How low can the lattice energy of rigid-ion ThCeO₄ be, over all crystal structures?

Ions are modelled as classical hard spheres with central point charges: Th⁴⁺ of radius 1.05 Å, Ce⁴⁺ of radius 0.95 Å and O²⁻ of radius 1.4 Å. Two ions that don't overlap have the energy Z_i Z_j/r, with r in Å, so the unit is e²/(4πε₀ Å), about 14.4 eV. The radii only define a model, which needn't reproduce a real compound. Bound E₀, the infimum of the Ewald energy per formula unit over all periodic arrangements with the composition ThCeO₄, at any density and with any cell.

Bounds are rounded outwards (lower ones down, upper ones up), and the separate crystals' energies up. Gaps come from the printed bounds, as does the final percentage saved, which is rounded up.

Onsager spreads each charge over its ion's surface. By Newton's theorem no pair energy changes, and the total with the self-energies Z²/(2R) is a nonnegative field energy. So E₀ ≥ −(16/1.05 + 16/0.95 + 16/1.4)/2 ≈ −(15.2381 + 16.8421 + 11.4286)/2 ≥ −21.76. Shells of like sign may overlap, since that only lowers their repulsion. So the cations' shells can grow by δ if the anions' shrink by δ. The best δ solves 16/(1.05 + δ)² + 16/(0.95 + δ)² = 16/(1.4 − δ)², and δ = 0.41 gives E₀ ≥ −(16/1.46 + 16/1.36 + 16/0.99)/2 ≈ −(10.9589 + 11.7647 + 16.1616)/2 ≥ −19.45.

The contact distances are Th–Th 2.1, Th–Ce 2, Th–O 2.45, Ce–Ce 1.9, Ce–O 2.35, O–O 2.8, and the radius ratios are 0.75 and 0.68. Each structure type (or its antitype) below has its free parameters tuned within a range and is shrunk until ions touch. Only the nearest shells are listed.
type | O around Th | O around Ce | touching, to 0.5% | volume (Å³) | E, at most
zircon (c/a = 1.05) | 4 at 2.45, 4 at 2.90 | 4 at 2.35, 8 at 4.30 | Th–O, Ce–O | 134 | −15.145
TlAlF₄ (c/a = 1.6) | 8 at 3.61, 8 at 4.43 | 6 at 2.35, 2 at 5.16 | Ce–O, O–O | 166 | −13.676
The first is I4₁/amd (origin choice 1) with a = 7.987 and c/a = 1.05, Th at (0, 0, 0), Ce at (0, 0, 1/2), O at (0, 0.196, 0.291). Separate crystals, ThO₂ (fluorite type, −8.2265) + CeO₂ (fluorite type, −8.3118), give −16.538, which is lower.
The zircon type lies 4.305 above the better smearing bound. No shells overlap in it, so all of that is field energy.

More generally, replace each pair energy by a smooth h_ij(r) that is no larger beyond contact. If the matrix of Fourier transforms ĥ_ij(k) is positive semidefinite, the sum of h over all pairs and self-pairs is a sum of squares over k, so E₀ ≥ −[h_ThTh(0) + h_CeCe(0) + 4h_OO(0)]/2. A semidefinite program takes h_ij as a Gaussian-smoothed pair energy plus a polynomial in r² times a Gaussian, and interval arithmetic verifies it. Its dual is the relaxed optimum, a set of neighbour shells (uncertified, and counted only above 0.02 neighbours) that no crystal need have. Gaps are relative to the best lattice energy found.
method | O touching Th | O touching Ce | h_ThTh(0), h_CeCe(0), h_OO(0) | lower bound | gap | seconds (per Gaussian width)
ionic radii | – | – | 15.238, 16.842, 2.857 | −21.76 | 32% | –
shifted radii | – | – | 10.959, 11.765, 4.040 | −19.45 | 18% | –
degree 3 | 11 | 10.5 | 8.714, 9.259, 4.381 | −17.75 | 7.3% | 0.6
degree 7 | 9.39 | 9.81 | 8.8836, 9.4269, 4.0437 | −17.243 | 4.3% | 1.7
degree 15 | 9.35 | 9.65 | 8.8564, 9.3930, 4.0435 | −17.212 | 4.1% | 3.5
degree 23 | 9.34 | 9.65 | 8.856, 9.393, 4.043 | −17.211 | 4.1% | 7.5
So −17.211 ≤ E₀ ≤ −16.538.

nearest shells | relaxed optimum | zircon type
Th around Th | 3.83 at 3.83, 15.6 at 6.03 | 4 at 4.51, 8 at 7.03
Ce around Th | 8.81 at 3.72, 2.66 at 5.92 | 2 at 4.19, 4 at 4.51
O around Th | 9.34 at 2.45, 9.62 at 4.13 | 4 at 2.45, 4 at 2.90
Ce around Ce | 4.91 at 3.61, 15.3 at 5.81 | 4 at 4.51, 8 at 7.03
O around Ce | 9.65 at 2.35, 9.99 at 4.01 | 4 at 2.35, 8 at 4.30
O around O | 10.3 at 2.80, 18.1 at 4.38 | 1 at 2.91, 1 at 3.13
Without the hard cores between like charges, the bound falls to −17.402, and the optimum has O–O pairs at 2.64.

So forming ThCeO₄ from the separate crystals above can save at most 4.1% of their lattice energy.